A quantum Hall bilayer at total filling 2/5 of the n = 2 Landau level, with softened Coulomb repulsion

Spin-polarized electrons, half in each of two infinite planes, are confined to the n = 2 Landau level, at total filling ν = 2/5, with no tunnelling. Lengths are in magnetic lengths ℓ, and energies in e²/ℓ. The Coulomb law is softened over a length 0.6. The pair potential is v(r) = 1/√(r² + 0.36), with transform v̂(k) = 2π exp(−0.6k)/k. The level's form factor is F = 1 − x + (1/8)x², with x = k². Between the layers it is v_o = v(√(r² + d²)), for separations d = 0.2, 0.8 and 2. We bound ε, the least interaction energy per particle less the uniform mean field, in this projected model.

Bounds are rounded outwards: lower ones and their terms down, and upper ones (the trial states' energies) up. Gaps and percentages come from the printed numbers.

A particle has on average aₘ ≥ 0 partners of relative angular momentum m in its own layer, and bₘ ≥ 0 in the other. The guiding centres Rⱼ have three nonnegative structure factors s = ⟨|Σⱼσⱼ exp(ik·Rⱼ)|²⟩/N, averaged over angles. In s₊, σ = 1 and the mean density's peak is removed; in s₋, σ = ±1 by layer; and in sₓ, σ flips the layer. With [f] = ∫s f exp(−x/2) dx, x = k² and Laguerre's Lₘ(x),

aₘ = 2/5 − 2(−1)ᵐ + ([Lₘ]₊ + [Lₘ]₋)/2, bₘ = 2/5 + ([Lₘ]₊ − [Lₘ]₋)/2, [Lₘ]ₓ = (−1)ᵐ(2 − bₘ).

The last relation holds because swapping a pair's labels is, by the statistics, swapping its positions. Likewise aₘ = 0 for even m. With U_± = F²(v̂ ± v̂_o)/(8π), ε = ε₀ + ([U₊]₊ + [U₋]₋)/2, where ε₀ = −½∫(U₊ + U₋) exp(−x/2) dx = −0.24547, rounded down. Since s ≥ 0, any W ≤ U has [W] ≤ [U], and any Y ≥ 0 has [Y] ≥ 0. A certificate is a W whose moment the constraints bound from below. Interval arithmetic proves each inequality for all x > 0.

d = 0.2.
W₊ = 0.00887L₀ + 0.00493L₂ + 0.001695L₃ + 0.006685L₄ + 0.00218L₅ = 0.02436 − 0.052585x + 0.071925x²/2 − 0.050235x³/6 + 0.017585x⁴/24 − 0.00218x⁵/120 ≤ U₊
W₋ = 0.00083L₀ + 0.00037L₂ + 0.000305L₃ + 0.000555L₄ + 0.00022L₅ = 0.00228 − 0.004975x + 0.006815x²/2 − 0.004725x³/6 + 0.001655x⁴/24 − 0.00022x⁵/120 ≤ U₋

x | 0.5 | 1.2 | 1.3 | 2.1 | 4.8 | 7 | 9.9 | 12.7
U₊ | 0.1291 | 0.0001 | 0.0017 | 0.0426 | 0.0501 | 0.0006 | 0.2571 | 1.119
W₊ | 0.0061 | 0.0001 | 0.0004 | 0.0085 | 0.0173 | 0.0006 | 0.2154 | 1.066
U₋ | 0.0015 | 2×10⁻⁶ | 0.00003 | 0.0010 | 0.0018 | 0.00002 | 0.0131 | 0.0647
W₋ | 0.0006 | −6×10⁻⁶ | 0.00003 | 0.0008 | 0.0018 | −0.0009 | 0.0109 | 0.0638

So [W₊]₊ + [W₋]₋ = 0.03568 − 0.04872ν + 0.00804b₀ + 0.00456b₂ + 0.002a₃ + 0.00139b₃ + 0.00613b₄ + 0.0024a₅ + 0.00196b₅, and ε ≥ −0.24547 + 0.00809 = −0.23738.

d = 0.8.
W₊ = 0.01204L₀ − 0.000005L₁ + 0.0055L₂ + 0.00442L₃ + 0.00756L₄ + 0.00353L₅ + 0.001025L₆ + 0.00018L₇ = 0.03425 − 0.079555x + 0.118575x²/2 − 0.09676x³/6 + 0.046885x⁴/24 − 0.01346x⁵/120 + 0.002285x⁶/720 − 0.00018x⁷/5040 ≤ U₊
W₋ = 0.00801L₀ + 0.000005L₁ + 0.00361L₂ + 0.00333L₃ + 0.00525L₄ + 0.00252L₅ + 0.000845L₆ + 0.00019L₇ = 0.02376 − 0.057215x + 0.086965x²/2 − 0.07308x³/6 + 0.037175x⁴/24 − 0.01158x⁵/120 + 0.002175x⁶/720 − 0.00019x⁷/5040 ≤ U₋
Y = 0.00002L₀ − 0.00001L₁ + 0.00001L₂ + 0.00001L₄ − 0.00001L₇ = 0.00002 + 0.00002x − 0.00014x²/2 + 0.00031x³/6 − 0.00034x⁴/24 + 0.00021x⁵/120 − 0.00007x⁶/720 + 0.00001x⁷/5040 ≥ 0

x | 0.5 | 1.2 | 1.3 | 1.5 | 2 | 4.5 | 6.9 | 7.2
U₊ | 0.1145 | 0.0001 | 0.0014 | 0.0076 | 0.0297 | 0.0442 | 0.0001 | 0.0020
W₊ | 0.0074 | 0.0001 | 0.0008 | 0.0030 | 0.0111 | 0.0264 | −0.0001 | 0.0016
U₋ | 0.0161 | 0.00002 | 0.0003 | 0.0018 | 0.0082 | 0.0177 | 0.00003 | 0.0010
W₋ | 0.0046 | −0.0003 | 0.0002 | 0.0018 | 0.0077 | 0.0177 | −0.0024 | −0.0017
Y | 0.00002 | 7×10⁻⁶ | 7×10⁻⁶ | 7×10⁻⁶ | 0.00002 | 0.0001 | 0.00004 | 0.0001

So [W₊]₊ + [W₋]₋ − [Y]ₓ = 0.05922 − 0.0685ν + 0.00405b₀ + 0.0019b₂ + 0.00775a₃ + 0.00109b₃ + 0.00232b₄ + 0.00605a₅ + 0.00101b₅ + 0.00018b₆ + 0.00037a₇, and ε ≥ −0.24547 + 0.01591 = −0.22956.

d = 2.
W₊ = 0.01445L₀ + 0.00595L₂ + 0.0064L₃ + 0.0087L₄ + 0.0047L₅ + 0.00175L₆ + 0.0005L₇ = 0.04245 − 0.1034x + 0.1611x²/2 − 0.1407x³/6 + 0.07595x⁴/24 − 0.0257x⁵/120 + 0.00525x⁶/720 − 0.0005x⁷/5040 ≤ U₊
W₋ = 0.01395L₀ + 0.00575L₂ + 0.0063L₃ + 0.0087L₄ + 0.0047L₅ + 0.00175L₆ + 0.0005L₇ = 0.04165 − 0.1027x + 0.1606x²/2 − 0.1406x³/6 + 0.07595x⁴/24 − 0.0257x⁵/120 + 0.00525x⁶/720 − 0.0005x⁷/5040 ≤ U₋
Y = 0.0001L₀ ≥ 0

x | 0.5 | 1.3 | 1.4 | 1.5 | 2 | 4.6 | 5.3 | 7
U₊ | 0.08808 | 0.00103 | 0.00292 | 0.00544 | 0.02122 | 0.03056 | 0.01753 | 0.00031
W₊ | 0.00815 | 0.00092 | 0.00228 | 0.00392 | 0.01448 | 0.02930 | 0.01725 | −0.00293
U₋ | 0.04249 | 0.00071 | 0.00207 | 0.00393 | 0.01661 | 0.02815 | 0.01642 | 0.00030
W₋ | 0.00764 | 0.00064 | 0.00202 | 0.00366 | 0.01422 | 0.02806 | 0.01562 | −0.00536
Y | 0.00010 | 0.00010 | 0.00010 | 0.00010 | 0.00010 | 0.00010 | 0.00010 | 0.00010

So [W₊]₊ + [W₋]₋ − [Y]ₓ = 0.0756 − 0.0849ν + 0.0006b₀ + 0.0002b₂ + 0.0127a₃ + 0.0001b₃ + 0.0094a₅ + 0.001a₇, and ε ≥ −0.24547 + 0.02082 = −0.22465.

Upper bounds come from Hartree–Fock states. In a coherent one every electron is in the layers' even superposition, and in a staggered one each layer has its own shifted copy of the pattern.

State | d = 0.2 | d = 0.8 | d = 2
coherent uniform occupation | −0.0973 | −0.0901 | −0.0789
coherent stripes | −0.2106 (period 6.2) | −0.1984 (period 6.2) | −0.1757 (period 6.2)
coherent triangular Wigner crystal | −0.2014 | −0.1918 | −0.1718
coherent triangular crystal of 2-particle bubbles | −0.2127 | −0.2008 | −0.1781
coherent triangular crystal of 3-particle bubbles | −0.2148 | −0.2025 | −0.1794
coherent triangular crystal of 4-particle bubbles | −0.2056 | −0.1943 | −0.1733
staggered stripes | −0.2096 (period 12.3) | −0.1903 (period 10.8) | −0.1868 (period 6.4)
staggered triangular Wigner crystal | −0.2046 | −0.2047 | −0.2047
staggered square Wigner crystal | −0.1996 | −0.2012 | −0.2030
staggered square crystal of 2-particle bubbles | −0.2119 | −0.2069 | −0.1982

Optimized lower bounds follow, first from the pair constraints up to a given m, and last with one group of them left out.

Constraints | d = 0.2 | d = 0.8 | d = 2 | Time
s ≥ 0 alone | −0.2455 | −0.2455 | −0.2455 | –
m ≤ 1 | −0.2455 | −0.2455 | −0.2455 | 0.1 s
m ≤ 3 | −0.2455 | −0.2455 | −0.2455 | 0.2 s
m ≤ 5 | −0.2374 | −0.2316 | −0.2290 | 0.2 s
m ≤ 7 | −0.2371 | −0.2295 | −0.2241 | 0.2 s
m ≤ 11 | −0.2369 | −0.2293 | −0.2238 | 0.4 s
m ≤ 15 | −0.2368 | −0.2291 | −0.2237 | 0.5 s
m ≤ 19 | −0.2368 | −0.2290 | −0.2237 | 0.8 s
m ≤ 19 without the statistics' zeros | −0.2369 | −0.2291 | −0.2238 | –
m ≤ 18 without aₘ ≥ 0 | −0.2393 | −0.2370 | −0.2367 | –
m ≤ 19 without bₘ ≥ 0 | −0.2437 | −0.2314 | −0.2240 | –
m ≤ 19 without sₓ ≥ 0 | −0.2368 | −0.2290 | −0.2237 | –

With gaps relative to the best trial energy:
At d = 0.2, −0.2368 ≤ ε ≤ −0.2148 (10%).
At d = 0.8, −0.2290 ≤ ε ≤ −0.2069 (11%).
At d = 2, −0.2237 ≤ ε ≤ −0.2047 (9.3%).

The first amplitudes at the relaxations' optima are uncertified, and 0 means under 0.0005.

m | 0 | 1 | 2 | 3 | 4 | 5 | 6 | 7
pseudopotential Vₘ in a layer | 0.415 | 0.341 | 0.320 | 0.293 | 0.273 | 0.244 | 0.220 | 0.201
d = 0.2, Vₘ across | 0.411 | 0.339 | 0.318 | 0.291 | 0.271 | 0.243 | 0.219 | 0.201
d = 0.2, aₘ | 0 | 0.07 | 0 | 0 | 0 | 0 | 0 | 2.71
d = 0.2, bₘ | 0 | 1.69 | 0 | 0 | 0 | 0 | 0 | 0.65
d = 0.8, Vₘ across | 0.370 | 0.319 | 0.295 | 0.272 | 0.252 | 0.230 | 0.211 | 0.195
d = 0.8, aₘ | 0 | 0.18 | 0 | 0 | 0 | 0 | 0 | 0
d = 0.8, bₘ | 0 | 1.56 | 0 | 0 | 0 | 0 | 1.45 | 0.97
d = 2, Vₘ across | 0.284 | 0.260 | 0.242 | 0.226 | 0.212 | 0.199 | 0.187 | 0.177
d = 2, aₘ | 0 | 0.12 | 0 | 0 | 0 | 0 | 0 | 0
d = 2, bₘ | 0 | 1.48 | 0 | 0 | 0 | 0 | 2.45 | 0